A two-dimensional exciton near a dielectric interface in a magnetic field

At the distance d = 0.5 begins a medium with 1/9 times the permittivity, so v = 1/r + 0.8/√(r² + 1). In excitonic units the relative motion in the continuum plane has H = −½∇² + V, with V = −v + 0.005r² for equal masses and zero pseudomomentum in a field B = 0.2. Enclose E, the lowest level with angular momentum m = 0.

Bounds are rounded outwards (lower ones down, upper ones up), and coefficients so as to lower each tangent and raise the parabola. Gaps and percentages come from the printed numbers.

Near 0, v ≈ 1/r + 0.8, and far out v ≈ 1.8/r − 0.4/r³. Since V ≥ −1.8/r, the Coulomb level with no nodes, n = 1/2, gives E ≥ −1.8²/(2·0.5²) = −162/25. V is convex in 1/r, so it lies above its tangent at r = 0.25, −0.73 − 1.012/r. Hence E ≥ −0.73 − 1.012²/(2·0.5²) ≥ −2.779. V is concave in r², so it lies below the parabola −2.572 + 1.097r² that touches at r = 0.82. Its frequency is ω = √2.194, so E ≤ −2.572 + ω ≤ −1.09.

The positive function ψ = (r + 4.9)^(3.283) exp(−2.67r) has
  Hψ/ψ = V − 3.56445 + 1/r + 9.10061/(r + 4.9) − 3.7475445/(r + 4.9)².
Interval arithmetic shows that this exceeds −2.73 everywhere, so by Barta's theorem E does too.
Some values, each from the unrounded v:
r | r·v | V | tangent | parabola | Hψ/ψ
0.01 | 1.01 | −101 | −102 | −2.57 | −2.67
0.05 | 1.04 | −20.8 | −21.0 | −2.57 | −2.68
0.1 | 1.08 | −10.8 | −10.9 | −2.56 | −2.69
0.2 | 1.16 | −5.78 | −5.79 | −2.53 | −2.71
0.4 | 1.30 | −3.24 | −3.26 | −2.40 | −2.72
0.5 | 1.36 | −2.71 | −2.75 | −2.30 | −2.72
0.7 | 1.46 | −2.08 | −2.18 | −2.03 | −2.71
1 | 1.57 | −1.56 | −1.74 | −1.48 | −2.69
2 | 1.72 | −0.838 | −1.24 | 1.82 | −2.66

Temple's E ≥ ⟨H⟩ − variance/(ρ − ⟨H⟩) needs a floor ρ under all but one level of m = 0. The tangent at r = 1.5, with n = 3/2, gives −0.103 − 1.495²/(2·1.5²) ≥ −0.6. That is used as ρ. The trial φ = (1 + 0.4r)exp(−2.4r) has Hφ = (−1.84 − 1.152r)exp(−2.4r) + (V + 1/r)φ, so ⟨H⟩ ≈ 2.124 − 4.834 + 0.002 = −2.708, the first term being kinetic, with variance 4.01e-4. Subtracting 4.01e-4/2.11 gives E ≥ −2.709.

Lehmann's and Ritz's bounds from (1 + (α − 2)r)exp(−αr), with a geometric sequence of α chosen afresh in each row. The moments (uncertified) are Ritz's, and the variance is that of the mixture with the highest Temple bound. Gaps are relative to the last ⟨v⟩.
functions | first α | ratio | ⟨r⟩ | ⟨v⟩ | variance | lower | upper | gap/⟨v⟩ | seconds, given the α
1 | 2.4 | – | 0.480 | 4.83 | 4.0e-4 | −2.70865 | −2.70844 | 4.3e-5 | 0.03
2 | 2 | 1.2 | 0.479 | 4.84 | 5.7e-4 | −2.70861 | −2.70846 | 3.1e-5 | 0.03
3 | 2.3 | 1.2 | 0.478 | 4.83 | 1.8e-6 | −2.70849472 | −2.70849424 | 9.9e-8 | 0.03

So −2.70849472 ≤ E ≤ −2.70849424. Half of the variance comes from r < 0.37 with one function, and from r < 1.6 with 3. Relative to ⟨v⟩, the earlier lower bounds fall short of the best upper one by 78% (Coulomb), 1.5% (tangent) and 0.45% (Barta).

Some low levels:
m, level | tangent | parabola | lower | upper
0, 1 | −2.779 | −1.09 | −2.7085 | −2.7084
1, 1 | −0.6 | −0.348 | −0.5461 | −0.5460
0, 2 | −0.6 | −0.082 | −0.4737 | −0.4736
2, 1 | −0.1955 | −0.082 | −0.1608 | −0.1607
1, 2 | −0.1955 | 0.0878 | −0.0959 | −0.0958
0, 3 | −0.1955 | 0.2288 | −0.0503 | −0.0502
So 2p lies at least 0.0723 below 2s.